Klein–Gordon levels of a spinless particle in a half-screened charge, from both sides

In the continuum in three dimensions (ħ = c = 1, unit mass), (E − V)²ψ = (1 − ∇²)ψ with V = −0.175(1 + e^(−0.2r))/r. The less singular solution is taken at r = 0. Bound the lowest positive E for ℓ = 0, ℓ = 1 and ℓ = 2. Errors are relative to the binding energy 1 − E.

Bounds are rounded outwards (lower ones down, upper ones up). Errors come from the printed numbers.

In each sector, and for any φ(r), completing a square gives 1 − ∇² ≥ M = 1 + φ′ + (2ℓ + 2)φ/r − φ². A solution needs (E − V)² ≥ M somewhere, and V ≤ 0, so E ≥ inf L with L = V + √M. From above, a trial energy E < 1 is at or above the level once ⟨(E − V)²⟩ ≥ 1 + ⟨p²⟩ in some state, so any reduced radial function u gives E ≤ ⟨V⟩ + √(1 + ⟨p²⟩ − ⟨V²⟩ + ⟨V⟩²). From a simple start, and with coefficients from convex optimization, each step adds the term that does best and can be rounded and proved in interval arithmetic, with near ties going to the shorter formula. A few of the others, picked by rank, are compared with it, using unrounded and uncertified optima. The tables give L at a few radii, the lower bound's error, and the time to round and prove it. Errors are measured from the middle of a validated node count's interval.

Take ℓ = 0. As V ≥ −0.35/r, N = ½ + √(0.25 − 0.1225) ≈ 0.857071 gives E ≥ N/√(N² + 0.1225) ≥ 0.9257 (53%).
1. With φ = 0.2/r + 0.34, M = 0.16/r² + 0.544/r + 0.8844 and L ≥ 0.9404, tightest at r = ∞.
2. Adding 1/(10 + r) removes 98% of the error. That gain would be 99.7% as large with e^(−0.1r) and 38% with r/(25 + r²). With φ = 0.14293/r + 0.298 + 0.78/(10 + r), M = 0.1225010151/r² + 0.51081372/r + 0.911196 + 1.3370292/(r(10 + r)) − 0.46488/(10 + r) − 1.3884/(10 + r)² and L ≥ 0.95135, tightest at r ≈ 1.7 and 15.
3. Adding e^(−0.5r) removes 98% of the error. That gain would be 99% as large with r/(5 + r) and 55% with r/(0.5 + r). With φ = 0.14296/r + 0.2947 + 0.83597/(10 + r) − 0.0041e^(−0.5r), φ′ + 2φ/r = 0.14296/r² + 0.5894/r + 0.83597(20 + r)/(r(10 + r)²) + 0.00205(r − 4)e^(−0.5r)/r and L ≥ 0.951523, tightest at r ≈ 2.7 and 8.3.
A node count gives 0.95152725 < E < 0.95152726.
step | L(0.3) | L(1.4) | L(3.2) | L(6) | L(10) | error | time
1 | 0.9828 | 0.9444 | 0.9509 | 0.9518 | 0.9499 | 23% | 40 ms
2 | 0.95285 | 0.95137 | 0.95149 | 0.95159 | 0.95146 | 0.37% | 0.1 s
3 | 0.9515248 | 0.9515299 | 0.9515235 | 0.9515263 | 0.9515277 | 0.0088% | 0.3 s
u = r e^(−0.4r) has ⟨p²⟩ = 4/25 = 0.16, ⟨V⟩ = −0.1148 and ⟨V²⟩ = 2401/75000 ≈ 0.03201, so the root is about 1.06826 and E ≤ 0.9535 (4.1%). u = r^0.85 e^(−0.353r) has ⟨p²⟩ ≈ 0.1780129, ⟨V⟩ ≈ −0.1202367 and ⟨V²⟩ ≈ 0.0437407, so the root is about 1.0717878 and E ≤ 0.951552 (0.051%). The Schrödinger level, near 0.96262 with its rest mass, is too high by about 23%.

Take ℓ = 1. As V ≥ −0.35/r, N = ½ + √(2.25 − 0.1225) ≈ 1.95860 gives E ≥ N/√(N² + 0.1225) ≥ 0.9844 (255%).
1. With φ = 0.4/r + 0.0896, M = 1.04/r² + 0.28672/r + 0.99197184 and L ≥ 0.99549, tightest at r ≈ 8.2 and 30.
2. Adding e^(−0.5r) removes 77% of the error. That gain would be 79% as large with r/√(4 + r²). With φ = 0.37/r + 0.0885 − 0.167e^(−0.5r), M = 0.9731/r² + 0.28851/r + 0.99216775 − 0.54442e^(−0.5r)/r + 0.113059e^(−0.5r) − 0.027889e^(−r) and L ≥ 0.995581, tightest at r ≈ 3.7, 9.5 and 27.
3. Adding r e^(−0.05r) removes 33% of the error. That gain would be 61% as large with r/(400 + r²). With φ = 0.363/r + 0.0919 − 0.175e^(−0.5r) − 0.00039r e^(−0.05r), φ′ + 4φ/r = 1.089/r² + 0.3676/r + 0.0875(r − 8)e^(−0.5r)/r + 0.0000195(r − 100)e^(−0.05r) and L ≥ 0.99559, tightest at r ≈ 11 and 31.
A node count gives 0.99560834 < E < 0.99560835.
step | L(5) | L(13) | L(22) | L(36) | L(60) | error | time
1 | 0.99659 | 0.99558 | 0.99552 | 0.99550 | 0.99560 | 2.7% | 40 ms
2 | 0.995651 | 0.995601 | 0.995588 | 0.995602 | 0.995706 | 0.62% | 0.1 s
3 | 0.995791 | 0.995597 | 0.995599 | 0.995591 | 0.995594 | 0.42% | 0.2 s
u = r² e^(−0.11r) has ⟨p²⟩ = 0.0121, ⟨V⟩ ≈ −0.0103496 and ⟨V²⟩ ≈ 0.0001645, so the root is about 1.0060033 and E ≤ 0.995654 (1.0%). u = r^1.73 e^(−0.0932r) has ⟨p²⟩ ≈ 0.01169513, ⟨V⟩ ≈ −0.01018458 and ⟨V²⟩ ≈ 0.00017408, so the root is about 1.00579559 and E ≤ 0.9956111 (0.063%).

Take ℓ = 2. As V ≥ −0.35/r, N = ½ + √(6.25 − 0.1225) ≈ 2.97538 gives E ≥ N/√(N² + 0.1225) ≥ 0.99315 (300%).
1. With φ = 0.18/r + 0.0562, M = 0.8676/r² + 0.316968/r + 0.99684156 and L ≥ 0.998262, tightest at r ≈ 51.
2. Adding r/√(2500 + r²) removes 94% of the error. That gain would be 99% as large with r/(100 + r²). With φ = 0.263/r + 0.04572 + 0.01155r/√(2500 + r²), M = 1.245831/r² + 0.25027128/r + 0.9979096816 + 0.0747747/√(2500 + r²) − 0.001056132r/√(2500 + r²) − 0.0001334025r²/(2500 + r²) − 0.01155r²/(2500 + r²)^(3/2) and L ≥ 0.9982852, tightest at r ≈ 37 and 83.
3. Adding r e^(−0.05r) removes 57% of the error. That gain would be 75% as large with r/(100 + r²). With φ = 0.32/r + 0.038 + 0.01931r/√(2500 + r²) + 0.0002574r e^(−0.05r), φ′ + 6φ/r = 1.6/r² + 0.228/r + 0.03862(8750 + 3r²)/(2500 + r²)^(3/2) + 0.00001287(140 − r)e^(−0.05r) and L ≥ 0.99828602, tightest at r ≈ 34 and 65.
A node count gives 0.9982866378 < E < 0.9982866380.
step | L(20) | L(37) | L(56) | L(82) | L(100) | error | time
1 | 0.998492 | 0.998284 | 0.998263 | 0.998284 | 0.998299 | 1.4% | 60 ms
2 | 0.9983068 | 0.9982852 | 0.9982862 | 0.9982853 | 0.9982859 | 0.084% | 0.2 s
3 | 0.99828957 | 0.99828610 | 0.99828614 | 0.99828646 | 0.99828754 | 0.036% | 0.2 s
u = r³ e^(−0.059r) has ⟨p²⟩ = 0.003481, ⟨V⟩ ≈ −0.003450651 and ⟨V²⟩ ≈ 0.000014423, so the root is about 1.001737732 and E ≤ 0.99828709 (0.026%). u = r^2.9 e^(−0.0573r) has ⟨p²⟩ ≈ 0.0035144412, ⟨V⟩ ≈ −0.0034676456 and ⟨V²⟩ ≈ 0.0000146844, so the root is about 1.0017543518 and E ≤ 0.998286707 (0.0040%).

Without the node counts, the best bounds above put the steps from one of these levels to the next between 0.044038 and 0.044089, and between 0.002674 and 0.002697.